The 5dπ level of BeLi⁶⁺ at R = 10 bohr

An electron in ℝ³ has H = −½Δ − 4/r_A − 3/r_B in atomic units, with A and B fixed 10 apart. In ξ = (r_A+r_B)/10 and η = (r_B−r_A)/10, 5dπ has axial angular momentum m = 1, 2 nodes in ξ and one node in η. We enclose the 5dπ eigenvalue E.

Bounds are rounded outwards (lower ones down, upper ones up). Gaps and percentages come from the printed numbers, unless stated otherwise.

At R = 0 the level is the 5d state of charge 7, at −49/50. 4pπ and 5dπ never cross, so at large R they end at −1/2 (n = 4 on A) and −8/25 (n = 5 on A), 5dπ with parabolic numbers n₁ = 2, n₂ = 1.

With E = −(1/50)p², 2r_Ar_B(H−E) splits into
X = −∂(ξ²−1)∂ + 1/(ξ²−1) + p²(ξ²−1) − 70ξ on ξ > 1 and Y = −∂(1−η²)∂ + 1/(1−η²) + p²(1−η²) − 10η on |η| < 1.
Let α be X's third eigenvalue, and β Y's second. Both grow with p, and they cancel at the p of 5dπ. So any p and λ with α ≥ λ ≥ −β prove E ≥ −(1/50)p², and the reverse inequalities prove the reverse.

For a lower bound take p = 5.4 and λ = −26, and put ν = 70/2p = 175/27 and x = 10.8(ξ−1). Expand in Laguerre functions, f = √x e^(−x/2) Σ cₖLₖ⁽¹⁾(x), whose squared norms go as the binomials C(k+1,1). X is the diagonal 21.6(k+1) − ν(ν−1) − 70, plus D†D with D = x d/dx + x/2 − 148/27, minus 5.4/(x+21.6). D†D is a sum of squares that link neighbouring k. The last term is −1/4 plus more squares, since f²x/(x+21.6) is the minimum of (f−d)² + xd²/21.6 over a second series d with coefficients dₖ. Dropping the squares that reach k ≥ 5 can only lower X + 26. It leaves a diagonal tail ≥ 49.8 and this form, exact in the proof and rounded here:
−58.18c₀² − 73.16c₁² − 44.93c₂² + 26.49c₃² + 141.1c₄² + (4.981c₀ + 2c₁)² + 2(3.981c₁ + 3c₂)² + 3(2.981c₂ + 4c₃)² + 4(1.981c₃ + 5c₄)² + 0.25(c₀ − d₀)² + 0.5(c₁ − d₁)² + 0.75(c₂ − d₂)² + (c₃ − d₃)² + 1.25(c₄ − d₄)² + 0.02315(d₀ − d₁)² + 0.06944(d₁ − d₂)² + 0.1389(d₂ − d₃)² + 0.2315(d₃ − d₄)².
Gaussian elimination, here and below on the exact form, gives the pivots 0.273 (d₀), −33.3 (c₀), 0.591 (d₁), −34.4 (c₁), 0.950 (d₂), 16.4 (c₂), 1.35 (d₃), 12.8 (c₃), 1.44 (d₄), 119 (c₄). Each negative one counts an eigenvalue under λ, and with 2 negative pivots, α ≥ −26.

On series Σ (2l+1)uₗPₗ⁽¹⁾(η) of associated Legendre functions, Y − 26 has the form Σ C(l+1,2)[(2l+1)(l²+l−36)uₗ² + 10(l+2)(uₗ−uₗ₊₁)² + 29.16(l+2)(l+3)(uₗ−uₗ₊₂)²/(2l+3)]. Dropping the squares that reach l ≥ 8 leaves a tail ≥ 36 and this symmetric 7×7 band matrix:
l | diagonal | to l+1 | to l+2 | pivot
1 | −2.016 | −30 | −69.98 | −2.02
2 | −50.06 | −120 | −249.9 | 396
3 | 65.18 | −300 | −583.2 | 353
4 | 823.3 | −600 | −1113 | 442
5 | 3127 | −1050 | −1884 | 2121
6 | 5481 | −1680 | – | 1763
7 | 11964 | – | – | 5471
With one negative pivot, β ≥ 26 and E ≥ −(1/50)(5.4)² ≥ −0.584.

For an upper bound keep every square, but set the coefficients with k ≥ 5 or l ≥ 8 to zero, which can only raise α and β. At p = 5.35, λ = −26.5 and ν = 700/107, X + 26.5 gives
−58.61c₀² − 74.41c₁² − 47.42c₂² + 22.37c₃² + 135.0c₄² + (5.042c₀ + 2c₁)² + 2(4.042c₁ + 3c₂)² + 3(3.042c₂ + 4c₃)² + 4(2.042c₃ + 5c₄)² + 5(1.042c₄)² + 0.25(c₀ − d₀)² + 0.5(c₁ − d₁)² + 0.75(c₂ − d₂)² + (c₃ − d₃)² + 1.25(c₄ − d₄)² + 0.02336(d₀ − d₁)² + 0.07009(d₁ − d₂)² + 0.1402(d₂ − d₃)² + 0.2336(d₃ − d₄)² + 0.3505d₄²,
with pivots 0.273 (d₀), −33.2 (c₀), 0.591 (d₁), −34.6 (c₁), 0.952 (d₂), 15.4 (c₂), 1.35 (d₃), 1.31 (c₃), 1.78 (d₄), −1035 (c₄), so α < −26.5. Y − 26.5 gives Σ C(l+1,2)[(2l+1)(l²+l−36.5)uₗ² + 10(l+2)(uₗ−uₗ₊₁)² + 28.6225(l+2)(l+3)(uₗ−uₗ₊₂)²/(2l+3)]:
l | diagonal | to l+1 | to l+2 | pivot
1 | −4.806 | −30 | −68.69 | −4.81
2 | −62.16 | −120 | −245.3 | 125
3 | 32.14 | −300 | −572.5 | 252
4 | 753.2 | −600 | −1093 | −98.8
5 | 2999 | −1050 | −1849 | 1789
6 | 8210 | −1680 | – | 17831
7 | 18482 | – | – | 15739
With 2 negative pivots, β < 26.5 and E < −0.572.

Keeping N Laguerre and L Legendre terms, and tuning p, gives these bounds on E. The spreads are the distances between the two bounds on α, and on β, at the true p.
N | L | α spread | β spread | lower | upper | gap/(−E) | time
0 | 0 | – | – | −1.15 | none | – | 6 ms
4 | 3 | 0.7 | 18 | −0.783 | −0.562 | 38% | 10 ms
4 | 5 | 0.7 | 4 | −0.611 | −0.572 | 6.8% | 9 ms
5 | 7 | 0.006 | 0.3 | −0.5793 | −0.5769 | 0.42% | 7 ms
5 | 9 | 0.006 | 0.003 | −0.577156 | −0.577081 | 0.013% | 8 ms
6 | 11 | 7×10⁻⁹ | 2×10⁻⁵ | −0.57710113 | −0.57710096 | 2.9×10⁻⁵% | 8 ms
6 | 13 | 7×10⁻⁹ | 6×10⁻⁸ | −0.57710097065 | −0.57710097011 | 9.4×10⁻⁸% | 9 ms
The first row, with no squares, solves 12p + 35/p − 1225/p² = 74.25. With long cuts but one whole group of squares omitted, the bound is −0.844 without p²(1−η²) (46% too low), −0.750 without 10(1−η) (30% too low), −0.693 without D†D (20% too low) and −0.57754 without the differences of the dₖ (0.076% too low).

Uncertified, the eigenfunctions of X and Y for 5dπ have ⟨ξ⟩ = 1.606, ⟨ξ²⟩ = 2.834, ⟨η⟩ = −0.425 and ⟨η²⟩ = 0.460. So ⟨1/r_A⟩ = (1/5)(1.606 − 0.425)/(2.834 − 0.460) = 0.0995, ⟨1/r_B⟩ = (1/5)(1.606 + 0.425)/(2.834 − 0.460) = 0.171. Their unrounded values give ⟨−½Δ⟩ = 0.334 and, by the virial theorem, dE/dR = 0.024.

Going through the components of 5d, cuts that reach a gap of 0.01% before rounding give:
level | ξ, η nodes | p | N | L | E
5dσ | 2, 2 | 6.1 | 5 | 11 | [−0.75615, −0.75611]
5dπ | 2, 1 | 5.4 | 6 | 9 | [−0.57713, −0.57709]
5dδ | 2, 0 | 5.2 | 5 | 8 | [−0.53518, −0.53512]
This proves 5dσ < 5dπ < 5dδ.